Two electrons in a cavity of radius 1.5, lowest ¹Pᵉ state: a lower bound from the local energy, built term by term

Electrons 1 and 2 move around a fixed centre. Their distances from it are a and b, and from each other u, and ∇ acts on the coordinates of both. A hard wall confines them to a ≤ 1.5 and b ≤ 1.5. E is the lowest level with orbital angular momentum 1 and even parity whose spatial wave function is symmetric in 1 and 2. In atomic units
  H = −∇²/2 + V, with V = 1/u.
A large variational calculation gives E ≈ 18.6113 (computed). The task is to prove a lower bound without a basis set.

Use Hylleraas's coordinates s = a + b, t = a − b and u. Let p = ab, and let c = (a² + b² − u²)/(2ab) be the cosine of the angle at the centre. So V = 1/u, and the configurations are |t| ≤ u ≤ s, with a ≤ 1.5 and b ≤ 1.5. The Cartesian coordinates x₁, y₁, x₂, y₂ are measured from the centre. The lowest state with angular momentum 0 about the z axis is unique and has no nodes beyond those that its symmetry forces, so it is χ times a function of s, t and u that is even in t, where χ = (x₁y₂ − y₁x₂)st. As ∇²χ = 0, ∇²(χf) = χΔf, where Δf = ∇²f + 2∇χ·∇f/χ. Then
  |∇s|² = 2, |∇t|² = 2, |∇u|² = 2, ∇s·∇t = 0, ∇s·∇u = s(1 − c)/u, ∇t·∇u = t(1 + c)/u, Δs = 4/s + 4s/p, Δt = 4/t − 4t/p, Δu = 12/u.

The local energy of φ = χ exp(−S) is
  W = Hφ/φ = V + ΔS/2 − |∇S|²/2.
For any state ψ of this form, integration by parts gives ⟨ψ|H − W|ψ⟩ = ∫|∇ψ − ψ∇φ/φ|²/2 ≥ 0, so E ≥ inf W (Barta's inequality). Here S must be finite inside the region. It may have cusps, but no kink across a surface, which would add a delta function to W. W is concave in the coefficients of S, so optimizing them is a convex problem with one constraint for each configuration, and only a few constraints are active. Adding a multiple of f to S changes W at the rate Δf/2 − ∇S·∇f. It can raise the best bound by at most its coefficient times the sum of these rates, weighted by the active constraints' Lagrange multipliers. Limits are for ε → 0⁺. Where W diverges, the constraint is that its leading coefficient is not negative, and the rates are those of that coefficient. The rates use the printed coefficients. Multipliers and optimized values are only computed. The multipliers add up to 1, apart from those where W diverges, and negligible ones are left out. “Proved” means that W ≥ the bound, with its denominators cleared, was verified rigorously for all configurations by Bernstein subdivision. Proved bounds are rounded down, and the gaps and their percentages come from the bounds and E as printed.

Start with S = αu + β(ln(2.25 − a²) + ln(2.25 − b²)), for which
  ∂S/∂s = −βa/(2.25 − a²) − βb/(2.25 − b²),
  ∂S/∂t = −βa/(2.25 − a²) + βb/(2.25 − b²),
  ∂S/∂u = α,
  ΔS = 12α/u − 10β/(2.25 − a²) − 4βa/(s(2.25 − a²)) − 4βa/(t(2.25 − a²)) − 4βa²/(2.25 − a²)² − 10β/(2.25 − b²) − 4βb/(s(2.25 − b²)) + 4βb/(t(2.25 − b²)) − 4βb²/(2.25 − b²)².
With β = −1 and α = 1, E ≥ 10.9 is proved, which leaves a gap of 7.7 to the computed E.
At the optimum, the active constraints are:
  (1) s = 1.5, t = 0, u = 1.5 (in line on opposite sides of the centre): W = −α² + 16αβ/9 − 64β²/81 + 4α − 800β/81 + 2/3, multiplier 1
  (2) s = 2 − ε, t = 1, u = 1 (electron 1 at the wall, in line on the same side of the centre): ε²W → −2β² − 2β, multiplier 3.2

Each new term comes from a scan of simple ones, with constants sized from the variational wave function. Every candidate in turn is added, with all the coefficients roughly optimized, and one is picked by how much of the gap it closes, with a penalty for a long Δf. The other candidates shown are sampled afterwards, favouring those that gain, but leaving out any that beat it or nearly tie. Pairs of the candidates shown are tried too, though some may be skipped. A pair is kept only if it looks clearly better than those tried that include the term picked and have no tiny coefficient. The search also tries dropping a term that it added earlier, or changing any constant in it. These tries are reported only when they are adopted.

Round 1. About 100 candidates are tried for a term γf, including these:
  f = ln(10 + s + u), Δf = 4/(s(10 + s + u)) + 12/(u(10 + s + u)) + 4s/(p(10 + s + u)) − 4/(10 + s + u)² − 2s(1 − c)/(u(10 + s + u)²). It makes εW → γ/3 at s = 1 + ε, t = 1, u = 1, so γ ≥ 0.
  f = s², Δf = 12 + 8s²/p. It makes εW → 8γ at s = 1 + ε, t = 1, u = 1, so γ ≥ 0.
  f = t²/s, Δf = 12/s − 12t²/(sp). It makes εW → −12γ at s = 1 + ε, t = 1, u = 1, so γ ≤ 0.
  f = t²u/s², Δf = 4t²(3 + 2c)/(s²u) + 12u/s² + 4t²u/s⁴ − 16t²u/(s²p). It makes εW → −16γ at s = 1 + ε, t = 1, u = 1, so γ ≤ 0.
  f = a² + b², Δf = 28.
With all the coefficients optimized again:
  f | rates at (1), (2) | weighted sum | best γ | bound
  ln(10 + s + u) | 0.22, 0 | 0.22 | 20 | 13.9
  s² | 11, 0 | 11 | 0.46 | 15.2
  t²/s | 4, 0 | 4 | no gain (meaning under about 1% of what is left to gain)
  t²u/s² | 4, 0 | 4 | no gain
  a² + b² | 8.3, 0 | 8.3 | 0.95 | 18.1
Keep a² + b², so that S = αu + β(ln(2.25 − a²) + ln(2.25 − b²)) + γ(a² + b²).
With γ = 0.95, β = −1 and α = −0.1, E ≥ 18.05 is proved, which leaves a gap of 0.56.
At the optimum, the active constraints are:
  (1) s = 1.27 + ε, t = 1.27, u = 1.27 (electron 2 at the centre, in line on the same side of the centre): multiplier 0.53
  (2) s = 1.91, t = 0.02, u = 1.15 (74° apart as seen from the centre): multiplier 0.47
  (3) s = 2 − ε, t = 1, u = 1 (electron 1 at the wall, in line on the same side of the centre): ε²W → −2β² − 2β, multiplier 1.1
Constraint (1) lies on s = t + ε, u = t, where
  W → (6α + 1)/t + 14γ − 20β/9 − 36β/(9 − 4t²) − 32βt²/(9 − 4t²)² − (γt − 4βt/(9 − 4t²))² − (α + γt − 4βt/(9 − 4t²))².

Round 2. About 100 candidates are tried for a term δf, including these:
  f = t²/u, Δf = −4t²(3 + c)/u³ + 12/u − 8t²/(up). It makes εW → −8δ at s = 1 + ε, t = 1, u = 1, so δ ≤ 0.
  f = t⁴/(5 + s)⁴, Δf = 40t²/(5 + s)⁴ − 16t⁴/(p(5 + s)⁴) − 16t⁴/(s(5 + s)⁵) − 16st⁴/(p(5 + s)⁵) + 40t⁴/(5 + s)⁶. It makes εW → −7δ/486 at s = 1 + ε, t = 1, u = 1, so δ ≤ 0.
  f = ln(3 + u), Δf = 12/(u(3 + u)) − 2/(3 + u)².
  f = t²/(0.5 + s), Δf = 12/(0.5 + s) − 8t²/(p(0.5 + s)) − 4t²/(s(0.5 + s)²) − 4st²/(p(0.5 + s)²) + 4t²/(0.5 + s)³. It makes εW → −64δ/9 at s = 1 + ε, t = 1, u = 1, so δ ≤ 0.
  f = t²u/(0.5 + s)², Δf = 4t²(4 + c)/(u(0.5 + s)²) + 12u/(0.5 + s)² − 8t²u/(p(0.5 + s)²) + 4st²(c − 1)/(u(0.5 + s)³) − 8t²u/(s(0.5 + s)³) − 8st²u/(p(0.5 + s)³) + 12t²u/(0.5 + s)⁴. It makes εW → −160δ/27 at s = 1 + ε, t = 1, u = 1, so δ ≤ 0.
  f = u(s² + t²), Δf = 4(3s² + 3t² + 16u²)/u.
  f = s²u, Δf = 4s²(4 − c)/u + 12u + 8s²u/p. It makes εW → 8δ at s = 1 + ε, t = 1, u = 1, so δ ≥ 0.
With all the coefficients optimized again:
  f | rates at (1), (2), (3) | weighted sum | best δ | bound
  t²/u | −∞, 5.2, 0 | −∞ | −0.0037 | 18.07
  t⁴/(5 + s)⁴ | −∞, 0.0000035, 0 | −∞ | −3.5 | 18.08
  ln(3 + u) | −0.40, 0.31, 0 | −0.066 | −0.63 | 18.08
  t²/(0.5 + s) | −∞, 2.5, 0 | −∞ | −0.0076 | 18.08
  t²u/(0.5 + s)² | −∞, 1.2, 0 | −∞ | −0.013 | 18.08
  u(s² + t²) | −4.8, 14, 0 | 4.0 | 0.032 | 18.19
  s²u | +∞, 7.5, 0 | +∞ | 0.0076 | 18.10
Keep u(s² + t²), so that S = αu + β(ln(2.25 − a²) + ln(2.25 − b²)) + γ(a² + b²) + δu(s² + t²).
With δ = 0.03, γ = 0.85, β = −1 and α = −0.16, E ≥ 18.18 is proved, which leaves a gap of 0.43.

So far, S = −0.16u − (ln(2.25 − a²) + ln(2.25 − b²)) + 0.85(a² + b²) + 0.03u(s² + t²)
gives E ≥ 18.18. The gap is 5.6% of the first one.

The search went further. Those steps are left out, as each gained little or was not proved, but they did lead to a better bound. The best one proved is E ≥ 18.24, which leaves a gap of 0.37, and comes from
  S = −0.107u − 0.997(ln(2.25 − a²) + ln(2.25 − b²)) + 0.8(a² + b²) + 0.058u(s² + t²) − 0.4u²/(5 + s).